Diamagnetism and the Landau bound combined

(a) A particle in the plane has H = Π² + V, where Π = p − A and ħ = 2m = 1. The field curl A is B = 3r² + 1, and V = r²/2 − r. Enclose its lowest energy E₀ over all angular momenta.
(b) As in (a), with V = r² − r.
(c) As in (a), with V = 2r² − r.

Bounds are rounded outwards (lower ones down, upper ones up). Gaps and percentages come from the rounded numbers as printed.

(a) As [Π₁, Π₂] = iB, Π² − B is a square. By the diamagnetic inequality also Π² ≥ div W − W² for any radial field W, with div W = W′ + W/r. Mixing them in shares θ and 1 − θ gives H ≥ U = V + θB + (1 − θ)(div W − W²).

θ = 1 has U = 7r²/2 − r + 1, and
  U − 13/14 = 7r²/2 − r + 1/14 = (7/2)(r − 1/7)² ≥ 0
so E₀ ≥ 13/14 > 0.92.

θ = 0 with W = r/2 has
  U = r²/2 − r + (1 − r²/4) = r²/4 − r + 1
  U = (1/4)(r − 2)² ≥ 0
so E₀ ≥ 0.

θ = 2/3 with W = 7r/3 has
  U = r²/2 − r + (2/3)(3r² + 1) + (1/3)(14/3 − 49r²/9) = 37r²/54 − r + 20/9
  U − 11/6 = 37r²/54 − r + 7/18 = (9/14)(r − 7/9)² + 8r²/189 ≥ 0
so E₀ ≥ 11/6 > 1.83.

Upper bound. Take A azimuthal, of size 3r³/4 + r/2. Radial states see the potential 9r⁶/16 + 3r⁴/4 + 3r²/4 − r. The state ψ = e^(−a²r²/2) has ⟨rⁿ⁺²⟩/⟨rⁿ⟩ = (n + 2)/(2a²) and ⟨r⟩ = √π/(2a), and kinetic energy a². So ⟨H⟩ = a² + 27/(8a⁶) + 3/(2a⁴) + 3/(4a²) − √π/(2a), which has a minimum near a = 1.42, and a = 3/2 gives E₀ ≤ 9/4 + 8/27 + 8/27 + 1/3 − √π/3 = 343/108 − √π/3 < 2.59.

So 1.83 ≤ E₀ ≤ 2.59, a gap of 27% of ⟨Π²⟩ (2.83). Numerically (uncertified) E₀ ≈ 2.444. On the same scale the lower bounds 0.92, 0.00 and 1.83 miss it by 54%, 86% and 22%, and the upper by 5.2%.

(b) θ = 1 has U = 4r² − r + 1, and
  U − 15/16 = 4r² − r + 1/16 = 4(r − 1/8)² ≥ 0
so E₀ ≥ 15/16 > 0.93.

θ = 0 with W = 2r/3 has
  U = r² − r + (4/3 − 4r²/9) = 5r²/9 − r + 4/3
  U − 7/8 = 5r²/9 − r + 11/24 = (5/9)(r − 9/10)² + 1/120 ≥ 0
so E₀ ≥ 7/8 > 0.87.

θ = 2/3 with W = 5r/2 has
  U = r² − r + (2/3)(3r² + 1) + (1/3)(5 − 25r²/4) = 11r²/12 − r + 7/3
  U − 68/33 = 11r²/12 − r + 3/11 = (11/12)(r − 6/11)² ≥ 0
so E₀ ≥ 68/33 > 2.06.

Upper bound. Take A azimuthal, of size 3r³/4 + r/2. Radial states see the potential 9r⁶/16 + 3r⁴/4 + 5r²/4 − r. The state ψ = e^(−a²r²/2) has ⟨rⁿ⁺²⟩/⟨rⁿ⟩ = (n + 2)/(2a²) and ⟨r⟩ = √π/(2a), and kinetic energy a². So ⟨H⟩ = a² + 27/(8a⁶) + 3/(2a⁴) + 5/(4a²) − √π/(2a), which has a minimum near a = 1.45, and a = 3/2 gives E₀ ≤ 9/4 + 8/27 + 8/27 + 5/9 − √π/3 = 367/108 − √π/3 < 2.81.

So 2.06 ≤ E₀ ≤ 2.81, a gap of 26% of ⟨Π²⟩ (2.84). Numerically (uncertified) E₀ ≈ 2.704. On the same scale the lower bounds 0.93, 0.87 and 2.06 miss it by 62%, 65% and 23%, and the upper by 3.7%.

(c) θ = 1 has U = 5r² − r + 1, and
  U − 19/20 = 5r² − r + 1/20 = 5(r − 1/10)² ≥ 0
so E₀ ≥ 19/20 = 0.95.

θ = 0 with W = 5r/4 has
  U = 2r² − r + (5/2 − 25r²/16) = 7r²/16 − r + 5/2
  U − 27/14 = 7r²/16 − r + 4/7 = (7/16)(r − 8/7)² ≥ 0
so E₀ ≥ 27/14 > 1.928.

θ = 1/2 with W = 7r/3 has
  U = 2r² − r + (1/2)(3r² + 1) + (1/2)(14/3 − 49r²/9) = 7r²/9 − r + 17/6
  U − 211/84 = 7r²/9 − r + 9/28 = (7/9)(r − 9/14)² ≥ 0
so E₀ ≥ 211/84 > 2.511.

Upper bound. Take A azimuthal, of size 3r³/4 + r/2. Radial states see the potential 9r⁶/16 + 3r⁴/4 + 9r²/4 − r. The state ψ = e^(−a²r²/2) has ⟨rⁿ⁺²⟩/⟨rⁿ⟩ = (n + 2)/(2a²) and ⟨r⟩ = √π/(2a), and kinetic energy a². So ⟨H⟩ = a² + 27/(8a⁶) + 3/(2a⁴) + 9/(4a²) − √π/(2a), which has a minimum near a = 1.49, and a = 3/2 gives E₀ ≤ 9/4 + 8/27 + 8/27 + 1 − √π/3 = 415/108 − √π/3 < 3.252.

So 2.511 ≤ E₀ ≤ 3.252, a gap of 26% of ⟨Π²⟩ (2.87). Numerically (uncertified) E₀ ≈ 3.1923. On the same scale the lower bounds 0.950, 1.928 and 2.511 miss it by 78%, 44% and 24%, and the upper by 2.1%.